The 3dδ level of BLi⁷⁺ at R = 1.5 bohr

An electron in ℝ³ has H = −½Δ − 5/r_A − 3/r_B in atomic units, with A and B fixed 1.5 apart. In ξ = (r_A+r_B)/1.5 and η = (r_B−r_A)/1.5, 3dδ has axial angular momentum m = 2, no node in ξ and no node in η. We enclose the 3dδ eigenvalue E.

Bounds are rounded outwards (lower ones down, upper ones up). Gaps and percentages come from the printed numbers, unless stated otherwise.

At R = 0 the level is the 3d state of charge 8, at −32/9. At large R, 3dδ becomes A's n = 3 parabolic state with n₁ = 0, n₂ = 0, at −25/18.

With E = −(8/9)p², 2r_Ar_B(H−E) splits into
X = −∂(ξ²−1)∂ + 4/(ξ²−1) + p²(ξ²−1) − 12ξ on ξ > 1 and Y = −∂(1−η²)∂ + 4/(1−η²) + p²(1−η²) − 3η on |η| < 1.
Let α be X's lowest eigenvalue, and β Y's lowest. Both grow with p, and they cancel at the p of 3dδ. So any p and λ with α ≥ λ ≥ −β prove E ≥ −(8/9)p², and the reverse inequalities prove the reverse.

For a lower bound take p = 1.8 and λ = −8.48, and put ν = 12/2p = 10/3 and x = 3.6(ξ−1). Expand in Laguerre functions, f = x e^(−x/2) Σ cₖLₖ⁽²⁾(x), whose squared norms go as the binomials C(k+2,2). X is the diagonal 7.2(k+3/2) − ν(ν−1) − 12, plus D†D with D = x d/dx + x/2 − 7/3, minus 7.2/(x+7.2). D†D is a sum of squares that link neighbouring k. The last term is −1 plus more squares, since f²x/(x+7.2) is the minimum of (f−d)² + xd²/7.2 over a second series d with coefficients dₖ. Dropping the squares that reach k ≥ 2 can only lower X + 8.48. It leaves a diagonal tail ≥ 12.9 and this form, exact in the proof and rounded here:
−1.498c₀² + 17.11c₁² + (1.333c₀ + 3c₁)² + (c₀ − d₀)² + 3(c₁ − d₁)² + 0.4167(d₀ − d₁)².
Gaussian elimination, here and below on the exact form, gives the pivots 1.42 (d₀), 0.574 (c₀), 3.14 (d₁), 0.950 (c₁). Each negative one counts an eigenvalue under λ, and with no negative pivot, α ≥ −8.48.

On series Σ (2l+1)uₗPₗ⁽²⁾(η) of associated Legendre functions, Y − 8.48 has the form Σ C(l+2,4)[(2l+1)(l²+l−11.48)uₗ² + 3(l+3)(uₗ−uₗ₊₁)² + 3.24(l+3)(l+4)(uₗ−uₗ₊₂)²/(2l+3)]. Dropping the squares that reach l ≥ 6 leaves a tail ≥ 30.52 and this symmetric 4×4 band matrix:
l | diagonal | to l+1 | to l+2 | pivot
2 | 1.486 | −15 | −13.89 | 1.49
3 | 198.8 | −90 | −75.6 | 47.4
4 | 1569 | −315 | – | 320
5 | 7521 | – | – | 5946
With no negative pivot, β ≥ 8.48 and E ≥ −(8/9)(1.8)² ≥ −2.880.

For an upper bound keep every square, but set the coefficients with k ≥ 2 or l ≥ 6 to zero, which can only raise α and β. At p = 1.79, λ = −8.5 and ν = 600/179, X + 8.5 gives
−1.644c₀² + 16.55c₁² + (1.352c₀ + 3c₁)² + 3(0.3520c₁)² + (c₀ − d₀)² + 3(c₁ − d₁)² + 0.4190(d₀ − d₁)² + 1.676d₁²,
which is about −2.4 at (d₀, c₀, d₁, c₁) = (4, 6, 0, −1), so α < −8.5. Y − 8.5 gives Σ C(l+2,4)[(2l+1)(l²+l−11.5)uₗ² + 3(l+3)(uₗ−uₗ₊₁)² + 3.2041(l+3)(l+4)(uₗ−uₗ₊₂)²/(2l+3)], which is about −46 at (u₂, u₃, u₄, u₅) = (50, 4, 1, 0). So β < 8.5 and E < −2.848.

Keeping N Laguerre and L Legendre terms, and tuning p, gives these bounds on E. The spreads are the distances between the two bounds on α, and on β, at the true p.
N | L | α spread | β spread | lower | upper | gap/(−E) | time
0 | 0 | – | – | −4.86 | none | – | 5 ms
2 | 2 | 0.008 | 3 | −3.67 | −2.86 | 28% | 6 ms
2 | 4 | 0.008 | 0.008 | −2.8742 | −2.8710 | 0.11% | 7 ms
3 | 6 | 6×10⁻⁵ | 4×10⁻⁶ | −2.871491 | −2.871478 | 0.00045% | 6 ms
4 | 6 | 2×10⁻⁶ | 4×10⁻⁶ | −2.8714830 | −2.8714818 | 4.2×10⁻⁵% | 6 ms
5 | 8 | 1×10⁻⁷ | 7×10⁻¹⁰ | −2.871481960 | −2.871481940 | 7.0×10⁻⁷% | 7 ms
The first row, with no squares, solves 6p + 6/p − 36/p² = 10. With long cuts but one whole group of squares omitted, the bound is −3.63 without p²(1−η²) (26% too low), −3.47 without 3(1−η) (21% too low), −3.09 without D†D (7.6% too low) and −2.937 without the differences of the dₖ (2.3% too low).

Uncertified, the eigenfunctions of X and Y for 3dδ have ⟨ξ⟩ = 2.090, ⟨ξ²⟩ = 4.724, ⟨η⟩ = 0.167 and ⟨η²⟩ = 0.173. So ⟨1/r_A⟩ = (4/3)(2.090 + 0.167)/(4.724 − 0.173) = 0.661, ⟨1/r_B⟩ = (4/3)(2.090 − 0.167)/(4.724 − 0.173) = 0.563. Their unrounded values give ⟨−½Δ⟩ = 2.12 and, by the virial theorem, dE/dR = 0.50.

Changing B's charge at R = 1.5, cuts that reach a gap of 0.01% before rounding give:
Z_B | p | N | L | E
0 | 1.3 | 2 | 5 | [−1.3890, −1.3888]
0.75 | 1.4 | 2 | 5 | [−1.7225, −1.7222]
1.5 | 1.5 | 3 | 5 | [−2.0802, −2.0800]
2.25 | 1.7 | 3 | 5 | [−2.4628, −2.4626]
3 | 1.8 | 3 | 5 | [−2.8716, −2.8714]
3.75 | 1.9 | 3 | 5 | [−3.3088, −3.3087]
4.5 | 2.1 | 3 | 5 | [−3.7778, −3.7777]
The lowest m = 2 level is concave in Z_B, with slope −⟨1/r_B⟩, so the chords beside 3 prove 0.544 ≤ ⟨1/r_B⟩ ≤ 0.584.